Sums of squares for the gap of a qubit chain with a matrix-product ground state

On an infinite chain with the states |0⟩, |1⟩, Ω has amplitudes ⋯A(s₁)A(s₂)⋯, where
A(0) = [[1,2], [1,2]]
A(1) = [[2,2], [1,1]]
In H = Σhᵢ, each h projects 3 adjacent sites on the kernel of their density matrix in Ω. Bound the bulk gap Δ.

All bounds are rounded outwards (lower ones down, upper ones up). The percentage width comes from the printed bounds.

The entries of A(s₁)A(s₂)A(s₃) give the 3-site states that occur in Ω:
(1,1): 9|000⟩ + 12|001⟩ + 8|010⟩ + 12|011⟩ + 12|100⟩ + 16|101⟩ + 12|110⟩ + 18|111⟩
(1,2): 18|000⟩ + 12|001⟩ + 16|010⟩ + 12|011⟩ + 24|100⟩ + 16|101⟩ + 24|110⟩ + 18|111⟩
(2,1): 9|000⟩ + 12|001⟩ + 8|010⟩ + 12|011⟩ + 6|100⟩ + 8|101⟩ + 6|110⟩ + 9|111⟩
(2,2): 18|000⟩ + 12|001⟩ + 16|010⟩ + 12|011⟩ + 12|100⟩ + 8|101⟩ + 12|110⟩ + 9|111⟩
They span 4 of 8 dimensions. Products of length 2 span all 2×2 matrices and 3 sites have exactly 4 zero-energy states. So on any longer stretch those differ only by their end indices, and Ω is the infinite chain's only one. The range of h, split into the parts P that it does not mix, is the orthogonal complement, spanned by these orthogonal vectors (squared norms in brackets):
P₁: φ₁ = 8|000⟩ − 9|010⟩ (145)
P₂: φ₂ = |001⟩ − |011⟩ (2)
P₃: φ₃ = |100⟩ − |110⟩ (2)
P₄: φ₄ = 9|101⟩ − 8|111⟩ (145)

The transfer map E(X) = ΣA(s)XA(s)ᵀ is [[5,6,6,8], [3,4,4,6], [3,4,4,6], [2,3,3,5]] on X₁₁,X₁₂,X₂₁,X₂₂. From x²(x − 1)(x − 17) = 0 its top eigenvalue is λ = 17, with left eigenvector L = [[3,4], [4,6]] and right R = [[6,4], [4,3]]. The next in modulus is 1, so the correlation length is 0.353.

Upper bound. Superpose, with phases zˣ = e^(ikx), the states in which site x has B in place of A, where B(0) = e₁₂, B(1) = 0 in matrix units eᵢⱼ. A term of H feels only the copies with B under it, and each φ contributes:
φ | N = ⟨φ|BAA + zABA + z²AAB⟩ | tr(N†LNR)/‖φ‖²
φ₁ | (6+8z)e₁₁ + (12+16z−12z²)e₁₂ + 8ze₂₁ + (16z−12z²)e₂₂ | 48008/145 − (9792/145) cos k − (2016/29) cos 2k
φ₂ | (1+z)e₁₁ + (1+z)e₁₂ + ze₂₁ + ze₂₂ | 170 + 119 cos k
φ₃ | 2ze₁₁ + (4z−2z²)e₁₂ + ze₂₁ + (2z−z²)e₂₂ | 629 − 340 cos k
φ₄ | 18ze₁₁ + 18ze₁₂ + 9ze₂₁ + 9ze₂₂ | 46818/145
The sum 1452.97 − (41837/145) cos k − (2016/29) cos 2k, over λ³tr(LR) = 334084, is the energy per site: 0.0032774 at k = 0. Less their component 35/578 along Ω, copies 0,1,2,3 sites apart overlap by 0.00412, −0.000105, −0.000105, −6.16×10⁻⁶, and the Fourier sum of all overlaps is the squared norm per site, 0.0036866. So Δ ≤ 0.890. The single mode Σₓe^(ikx)(Oₓ − ⟨O⟩)Ω with O = |0⟩⟨0| and k = 0 gives 128/145. Optimizing B on 1, 2, 3, 4, 5, 6 sites (4, 8, 16, 32, 64, 128 parameters, 0.1 s) gives Δ ≤ 128/145, 128/145, 128/145, 128/145, 128/145, 128/145 at k = 0.

A short certificate, checked exactly, is M = 0.5{h₁,h₂} + 0.5{h₂,h₃} + {h₁,h₃} + ΣᵢΣ_P aᵢ(P) Pᵢ ≥ 0, where h = ΣP:
P | a₁, a₂, a₃ | 1 − Σa
P₁, P₂ | 0.03, 0.05, 0.04 | 0.88
P₃, P₄ | 0.03, 0.06, 0.03 | 0.88
The anticommutators have total weight 1 at each distance up to 2, as in H², and farther terms commute and have products ≥ 0. So the translates of M add up to at most H² − 0.88H, and Δ ≥ 0.88.

Lower bounds. Let εₘ be the least nonzero level of m consecutive terms with open ends. Terms more than 2 apart commute, so their products are ≥ 0, and ‖h‖ ≤ 1. Squaring the block and adding its translates, as Knabe did, then gives Δ ≥ (mεₘ − 2²)/(m − 2). Gosset and Mozgunov's weights j(m + 1 − j) on the terms give (225/196)(ε₈ − 8/15) at m = 8. More flexibly, a semidefinite program makes Σᵢⱼhᵢhⱼ/(m − |i − j|) − γΣhᵢ/m + Y⊗1 − 1⊗Y ≥ 0 on the block, where Y acts on the excited states of m − 1 terms, within each class of strings that they connect. Over all translates Y cancels and only distant products are missing, so H² ≥ γH and Δ ≥ γ.
m | largest matrix | εₘ ≥ | Knabe | Gosset–Mozgunov | unknowns in Y | γ | seconds
3 | 8 | 0.9170 | none | none | 24 | 0.882758 | 0.03
4 | 16 | 0.9051 | none | none | – | not run | <0.01
5 | 32 | 0.8984 | 0.164 | none | – | not run | <0.01
6 | 64 | 0.8943 | 0.341 | 0.133 | – | not run | 0.02
7 | 128 | 0.8916 | 0.448 | 0.302 | – | not run | 0.04
8 | 256 | 0.8898 | 0.519 | 0.409 | – | not run | 0.2

What mattered at m = 3. Each version of that inequality is limited by a worst block state (uncertified), whose products at distance 0, 1, … add up to about the best γ, in units of its energy. With Y = 0 it has 25, 50, 25% of its energy on successive terms (averaged over degenerate states), whereas Y forces equal shares.
version | % of its energy in the leading parts of h | products by distance | γ
Y = 0 | P₂: 25, P₃: 25, P₁: 25, P₄: 25 | 1.000, −0.124, ≈0 | 0.8756
full | P₂: 25, P₃: 25, P₁: 25, P₄: 25 | 1.000, −0.117, ≈0 | 0.882758
The best trial state puts 25, 25, 25, 25% of its energy in P₁, P₂, P₃, P₄.

So 0.882758 ≤ Δ ≤ 128/145, a width of under 0.001% of the upper bound. A ring of 14 sites has gap 0.883 (uncertified), but these bounds are for the infinite chain.